Spectral gap of a quantum graph with ten vertices and ten wires

The wires are AB, AC of length 1; BC, BE, CI, DF of length 2; AD, DJ, FG, FH of length 4. The Hamiltonian is −d²/dx², with ψ continuous and outgoing slopes that add up to zero at each vertex, so λ₁ = 0. Bound the gap λ₂. Then enclose the next levels.

Bounds are rounded outwards (lower ones down, upper ones up). Percentages and ratios come from the printed bounds.

Cutting AD, BE, CI, DF, DJ, FG or FH disconnects the graph, so rearrangement compares it only with an interval of the same length 26 (Nicaise): λ₂ ≥ π²/676 ≥ 0.0146.

From above, take ψ linear on each wire, with A = 9, B = 10, C = 10, D = −3, E = 11, F = −8, G = −10, H = −10, I = 11, J = −4.

wire | ℓ | ∫ψ′² | ∫ψ | ∫ψ²
AB | 1 | 1 | 19/2 | 271/3
AC | 1 | 1 | 19/2 | 271/3
AD | 4 | 36 | 12 | 84
BC | 2 | 0 | 20 | 200
BE | 2 | 1/2 | 21 | 662/3
CI | 2 | 1/2 | 21 | 662/3
DF | 2 | 25/2 | −11 | 194/3
DJ | 4 | 1/4 | −14 | 148/3
FG | 4 | 1 | −36 | 976/3
FH | 4 | 1 | −36 | 976/3
all | 26 | 215/4 | −4 | 5012/3

With its mean removed, λ₂ ≤ (215/4)/(5012/3 − (−4)²/26) = 8385/260528 ≤ 0.03219.

On all such functions, ∫ψ′² − 0.03∫ψ² has the diagonal (2.19, 1.95, 1.95, 0.9, 0.48, 0.9, 0.21, 0.21, 0.48, 0.21) and the off-diagonals −1.005 for ℓ = 1, −0.51 for ℓ = 2 and −0.27 for ℓ = 4. Of its pivots 2.19, 1.49, 0.855, 0.807, 0.157, 0.540, 0.075, −0.168, 0.077, 0.126, one is negative, so these functions' gap exceeds 0.03. The rest of a general ψ vanishes at the vertices, adds its energy without a cross term, and costs at least π²/16. By Cauchy–Schwarz, 1/λ₂ ≤ 1/0.03 + 16/π², so λ₂ ≥ 0.02860. Dividing the wires into equal elements, the same two arguments give:

length | nodes | lower | upper | width/upper | time
1 | 26 | 0.031283 | 0.031384 | 0.32% | 2 ms
1/2 | 52 | 0.031297 | 0.031323 | 0.083% | 3 ms
1/4 | 104 | 0.0313005 | 0.0313068 | 0.020% | 6 ms
1/8 | 208 | 0.0313013 | 0.0313030 | 0.0054% | 30 ms

On a wire of length ℓ, a solution of energy k² is fixed by its end values, which allows an exact count. The number of levels below k² is Σ⌊kℓ/π⌋ plus the number of negative Gaussian pivots of the vertex matrix with diagonal Σ cot kℓ and off-diagonals −1/sin kℓ.

Here every kℓ is below π, so only the pivots count.

k | pivots, A to J | count
0.17692 | 12.4, 8.39, 4.79, 4.51, 0.859, 2.96, 0.370, −1.36, 0.171, 0.00079 | 1
0.17693 | 12.4, 8.39, 4.79, 4.51, 0.859, 2.96, 0.369, −1.36, 0.170, −0.0021 | 2

The count alone gives 0.0313006 ≤ λ₂ ≤ 0.0313043, and its lower bound is 2.1 times the first one. The elements' best lower and upper bounds are sharper, so in all 0.0313013 ≤ λ₂ ≤ 0.0313030.

The same count encloses the next levels, here beside Friedlander's lower bound (nπ/52)² and the levels ((n − 1)π/26)² of an interval, which are no bound in general.

n | Friedlander | interval | lower | upper
3 | 0.0328 | 0.0584 | 0.09430 | 0.09432
4 | 0.0584 | 0.131 | 0.1542 | 0.1543
5 | 0.0912 | 0.234 | 0.3296 | 0.3297
6 | 0.131 | 0.365 | 0.3788 | 0.3789
7 | 0.178 | 0.526 | 0.5733 | 0.5734
8 | 0.233 | 0.715 | 0.8313 | 0.8315
9 | 0.295 | 0.934 | 1.061 | 1.062
10 | 0.365 | 1.18 | 1.387 | 1.388
11 | 0.441 | 1.46 | 1.578 | 1.580
12 | 0.525 | 1.77 | 1.857 | 1.858